9 particles with the Riesz repulsion 1/r⁶ in a periodic 3D cell

9 identical classical particles lie in a periodic cell of volume 9, which is a 1 : 1 : 2 box. They and their images interact by v(r) = 1/r⁶. Enclose e₀, the least value of the energy per particle e.

Bounds, including those on the frustration, are rounded outwards (lower ones down, upper ones up). Gaps come from the printed bounds.

The edges are 1.651, 1.651, 3.302, and the wave exp(2πik·x) with indices (n₁ n₂ n₃) has k² = q/10.903, where q = 4n₁² + 4n₂² + n₃². Take Ewald's split v = s + w with s = ∫ exp(−τr²) τ² dτ/Γ(3) over τ > π, and let a hat denote the Fourier transform. Then e = b + ½ Σ s(r) + ½ Σ m ŵ(k). The first sum is over a particle's partners and images, averaged over particles, and the second over k ≠ 0, with m = |Σ exp(2πik·x)|²/81. The constant is b = [ŵ(0) − w(0)]/2 = 2.5839. Both sums are nonnegative, so e₀ ≥ 2.58.

A Bravais lattice fits if its reciprocal basis has integer indices with determinant ±9. The best found are:
basis | q | first three r (partners) | ½ Σ s | ½ Σ m ŵ | e, at most
(1 −1 −1) (1 1 −2) (1 0 3) | 9, 12, 13 | 0.935 (2), 0.988 (2), 1.131 (2) | 1.345 | 0.428 | 4.357
(1 0 2) (1 −1 −2) (1 1 −3) | 8, 12, 17 | 0.899 (2), 1.054 (4), 1.189 (2) | 1.569 | 0.495 | 4.648
(1 −1 0) (1 0 3) (1 1 −3) | 8, 13, 17 | 0.86 (2), 1.07 (2), 1.101 (2) | 1.87 | 0.51 | 4.97
(1 1 1) (0 0 3) (1 −2 1) | 9, 9, 21 | 0.778 (2), 1.231 (8), 1.348 (2) | 3.35 | 0.60 | 6.54
The best of 304 numerical descents is lower by 0.335. Its fractional coordinates are about (0 0 0), (0 0.03 0.54), (0 0.52 0.27), (0 0.52 0.77), (0.5 0.02 0.77), (0.5 0.19 0.37), (0.5 0.42 0.98), (0.5 0.61 0.56), (0.5 0.84 0.17). A particle's nearest partners average 0.22 at 0.90, 0.44 at 0.92, 0.44 at 0.97, 0.89 at 1.03, 0.89 at 1.04 and 0.89 at 1.08, and its verified energy gives e₀ ≤ 4.022.

Following Delsarte and Yudin, move a function g(x) = Σ g_k cos(2πk·x)/9 from the first sum to the second. Both stay nonnegative if g lies below s summed over images and g_k ≥ −ŵ(k), and the bound rises by [g₀ − g(0)]/2. Linear programs find g, and Taylor bounds on boxes prove the inequality. Gaps are relative to the 1.44 between b and the upper bound. Unused waves have g_k = 0, so their ½ Σ m ŵ is dropped, which is listed for the best trial on the same scale. The relaxed (dual) optimum can give an unused wave an impossible m ≤ −0.002, and the first with k² < 5.5 is named.
q up to | waves | lower bound | gap | dropped | violated | seconds
1 | 2 | 2.63 | 97% | 26% | m(0 0 2) = −0.73 | 0.1
5 | 16 | 3.197 | 57% | 24% | m(1 0 2) = −0.27 | 0.2
13 | 54 | 3.557 | 32% | 4.2% | m(2 1 0) = −0.0028 | 0.4
25 | 150 | 3.669 | 25% | under 0.1% | m(1 0 5) = −0.17 | 0.3
37 | 240 | 3.687 | 23% | under 0.1% | m(0 0 7) = −0.0099 | 0.8
53 | 418 | 3.688 | 23% | under 0.1% | – | 0.8
So 3.688 ≤ e₀ ≤ 4.022.

Some waves of the best certificate, with m averaged over those related by symmetry (uncertified; 0 means zero within the solvers' tolerance):
indices | number | q | k | ŵ | ŵ + g_k | m, relaxed | m, trial
(0 0 1) | 2 | 1 | 0.303 | 5.82 | 9.56 | 0 | 0.0002
(0 0 2) | 2 | 4 | 0.606 | 1.59 | 2.89 | 0 | 0.00039
(1 0 0) | 4 | 4 | 0.606 | 1.59 | 2.74 | 0 | 0.0065
(1 0 1) | 8 | 5 | 0.677 | 1.07 | 1.81 | 0 | 0.0012
(1 0 2) | 8 | 8 | 0.857 | 0.353 | 0.461 | 0 | 0.040
(1 1 0) | 4 | 8 | 0.857 | 0.353 | 0.360 | 0 | 0.00081
(0 0 3) | 2 | 9 | 0.909 | 0.247 | 0.357 | 0 | 0.0012
(1 1 1) | 8 | 9 | 0.909 | 0.247 | 0.194 | 0 | 0.0021
(1 1 2) | 8 | 12 | 1.049 | 0.0871 | 0 | 0.66 | 0.61
(1 0 3) | 8 | 13 | 1.092 | 0.0619 | 6.9×10⁻⁵ | 0 | 0.060
(0 0 4) | 2 | 16 | 1.211 | 0.0226 | 0 | 0.44 | 0.22
(2 0 0) | 4 | 16 | 1.211 | 0.0226 | 0 | 0.66 | 0.62
(1 1 3) | 8 | 17 | 1.249 | 0.0163 | 0 | 0.39 | 0.21
(2 0 1) | 8 | 17 | 1.249 | 0.0163 | 0 | 0.21 | 0.097
Over all waves, and from unrounded values, the trial's ½ Σ (ŵ + g_k) m is 49% of the gap, with 22% from (1 0 2), and its pairs' s − g is the rest.

The infinite fcc crystal has e = 3.6135. This cell provably frustrates it, by between 0.074 and 0.41 per particle.